A Delsarte–Yudin test of the axes through an extended cyclic code of length 16 and dimension 9 over GF(2) as a ground state of exp(−r²) on ℝP¹⁵

N = 256 undirected axes in ℝ¹⁶ act as classical particles. Two at an angle θ have the distance r = sin θ. The energy E sums exp(−r²) over all 32640 pairs, and E₀ is its minimum. The candidate is the axes through the sequences of length 15 over GF(2) that obey the linear recurrence with characteristic polynomial z⁹ + z⁷ + z⁶ + z³ + z² + 1, each followed by its sum, with each symbol replaced by ±1 and the whole vector normalized.

Bounds are rounded outwards (lower ones down, upper ones up). Unlike other decimals, differences from a bound (also as percentages) use its printed value.

Words that differ in w places have the inner product 1 − (1/8)w. The code is linear, and listing it gives each word's partners as 30 at w = 4, 120 at w = 6, 210 at w = 8, 120 at w = 10, 30 at w = 12, 1 at w = 16. Opposite points share an axis, so the counts at ± each inner product are added and halved.

With t = cos²θ, a pair has f(t) = exp(t − 1). The zonal polynomials of ℝP¹⁵ are P₁ = (16t − 1)/15, P₂ = (120t² − 36t + 1)/85, P₃ = (704t³ − 440t² + 60t − 1)/323, P₄ = (18304t⁴ − 18304t³ + 5280t² − 440t + 5)/4845, … Decimals are calculated from unrounded values, and then rounded.
t | partners n | f | P₁ | P₂ | P₃ | P₄
0 | 105 | 0.36787944 | −1/15 | 1/85 | −1/323 | 1/969
1/16 | 120 | 0.39160563 | 0 | −5/544 | 77/20672 | −207/165376
1/4 | 30 | 0.47236655 | 1/5 | −1/170 | −5/646 | 7/3230
So E/N = ½ Σ n f = 49.895507. The candidate's structure factors S_k = 1 + Σ n P_k are S₁ = 0, S₂ = 65/68, S₃ = 121/136, S₄ = 21151/20672, so it's a 1-design. Any configuration's S_k are sums of squares, and for h = Σ c_k P_k,
2E/N = 256c₀ − h(1) + Σ n (f − h) + Σ_(k≥1) c_k S_k.
A bound needs h ≤ f and c₁, c₂, … ≥ 0.

Interpolating f at its own 0, 1/16, 1/16, 1/4, 1/4 gives Newton coefficients 0.36787944, 0.37961897, 0.19178654, 0.06739918, 0.017385128, and h = 0.39296118 + 0.40311399 P₁ + 0.16141036 P₂ + 0.035908463 P₃ + 0.0046017781 P₄. It proves E₀/N ≥ 49.8000, and misses the candidate by (c₂S₂ + c₃S₃ + c₄S₄)/2 ≈ 0.0955.

In an ideal 2-design, the 255 partners would have Σt = 15, Σt² = 5/3. Radau quadrature puts them at 0 and the root of 9t − 1, with weights 120, 135. The divided differences of f at 0, 1/9, 1/9 are
order 0: 0.36787944, 0.41111229, 0.41111229
order 1: 0.38909564, 0.41111229
order 2: 0.19814982
Newton's products expand as
t = 1/16 + (15/16) P₁
t(t − 1/9) = 1/288 + (17/96) P₁ + (17/24) P₂
So h = 0.39288594 + 0.3998662 P₁ + 0.14035612 P₂. The slack f − h = t(t − 1/9)² f⁽³⁾(ξ)/6 is nonnegative, like every derivative of f. Hence E₀/N ≥ (256c₀ − h(1))/2 ≈ (256 × 0.39288594 − 0.93310826)/2, and
49.8228 ≤ E₀/N ≤ 49.8956.

These bounds differ by 0.0728, which is 35% of the 0.207 saved over random positions. Of the slack, 0.8% comes from t = 1/16, 6.9% from t = 1/4 and 92.3% from S₂. The candidate is not a ground state: numerical descent reaches a verified E/N ≤ 49.8243, which is below the candidate's E/N by 0.0712, or 98% of the gap. So 49.8228 ≤ E₀/N ≤ 49.8243.

Lower degrees give 49.74 (degree 1, contacts at 0.059).